Three-photon Rabi model with a Stark term and a Kerr term: third level of a sector

A doublet (σz = ±1, σ₊ = σ₋† = |↑⟩⟨↓|) couples to an untruncated oscillator a. In units of a's quantum,
H = a†a + 0.5σz − 0.25σz a†a + 0.02a†²a² + 0.05(a³ + a†³)(σ₊ + σ₋).
Enclose the third-lowest eigenvalue E among the states that H connects to |0,↓⟩ (no quanta).

Bounds are rounded outwards (lower ones down, upper ones up). Gaps and percentage errors come from the printed numbers.

a³σ₊ annihilates |0,↓⟩, and a†³σ₊ and a†³σ₋ alternately generate |0,↓⟩, |3,↑⟩, |6,↓⟩, |9,↑⟩, |12,↓⟩, …. In this chain d(n) = ⟨n|H|n⟩ and β(n) = ⟨n−1|H|n⟩², counting sites from 0.
|6j,↓⟩: d(2j) = 6j − 0.5 + 0.25(6j) + 0.02(6j)(6j−1) = 0.72j² + 7.38j − 0.5, β(2j) = 0.0025(6j)(6j−1)(6j−2).
|6j+3,↑⟩: d(2j+1) = (6j+3) + 0.5 − 0.25(6j+3) + 0.02(6j+3)(6j+2) = 0.72j² + 5.1j + 2.87, β(2j+1) = 0.0025(6j+3)(6j+2)(6j+1).
Thus d = −0.5, 2.87, 7.6, 8.69, 17.14, 15.95, 28.12, 24.65, … and β = 0, 0.015, 0.3, 1.26, 3.3, 6.825, 12.24, 19.95, ….

For any weight q > 0, a link can lower the energy by at most qψ(n)² + (β/q)ψ(n−1)², by a completed square. So H ≥ diag R, with R(n) = d(n) − q(n) − β(n+1)/q(n+1) and q(0) = 0. For the tail, q(2j) = 0.02(6j)(6j−1) and q(2j+1) = 0.02(6j+3)(6j+2) give
R(2j) = 0.72j² + 7.38j − 0.5 − 0.02(6j)(6j−1) − 0.125(6j+1) = 6.75j − 0.625,
R(2j+1) = 0.72j² + 5.1j + 2.87 − 0.02(6j+3)(6j+2) − 0.125(6j+4) = 3.75j + 2.25.
Beyond site 6, R(n) ≥ R(7) = 13.5 ≥ x = 6.837, so there the pivots of H − x, eliminated inwards by p(n) = d(n) − x − β(n+1)/p(n+1), are at least q(n). From q(7) = 8.4, rounding down:
p(6): 21.283 − 19.95/8.4 → 18.908
p(5): 9.113 − 12.24/18.908 → 8.465
p(4): 10.303 − 6.825/8.465 → 9.496
p(3): 1.853 − 3.3/9.496 → 1.505
p(2): 0.763 − 1.26/1.505 → −0.075
p(1): −3.967 + 0.3/0.075 → 0.033
p(0): −7.337 − 0.015/0.033 → −7.792
With two negative pivots, Sylvester's law of inertia allows at most two levels below x, so E ≥ 6.837.

Cutting the chain after site 6 can only raise each level (Ritz). At x = 6.839, rounding up:
p(6): 21.281 → 21.281
p(5): 9.111 − 12.24/21.281 → 8.536
p(4): 10.301 − 6.825/8.536 → 9.502
p(3): 1.851 − 3.3/9.502 → 1.504
p(2): 0.761 − 1.26/1.504 → −0.076
p(1): −3.969 + 0.3/0.076 → −0.021
p(0): −7.339 + 0.015/0.021 → −6.624
Three are negative, so E < 6.839.

Likewise, with more digits and enough sites to converge, for levels 1 to 4:
level | uncoupled | lower | upper
1 | −0.5 | −0.5045 | −0.5044
2 | 2.87 | 2.8088 | 2.8089
3 | 7.6 | 6.8381 | 6.8382
4 | 8.69 | 9.0892 | 9.0893
Levels 3 and 4 stay at least 2.25 apart.

Levels 2 to 4 have the mean spacing D ≈ 3.14. Each row is a separate certificate, whose pivots keep more digits than the worked ones.
last site kept | lower (pivots) | upper (chain cut there) | gap/D | time
2 | 6.00 (tail) | 7.67 | 0.53 | 5 ms
3 | 6.43 | 6.95 | 0.17 | 5 ms
4 | 6.826 | 6.848 | 0.0070 | 4 ms
6 | 6.838088 | 6.838176 | 2.8e-5 | 4 ms
7 | 6.8381300 | 6.8381376 | 2.4e-6 | 5 ms
9 | 6.838135247 | 6.838135265 | 5.7e-9 | 6 ms
(tail): set by the least R further out.

The uncertified eigenvector's largest weights are 63% on |6,↓⟩ and 35% on |9,↑⟩, with ⟨a†a⟩ ≈ 7.10 and ⟨σz⟩ ≈ −0.277. Second-order perturbation theory about site 2 gives 7.6 + 0.3/4.73 − 1.26/1.09 ≈ 6.507, which is too low by 11% of D.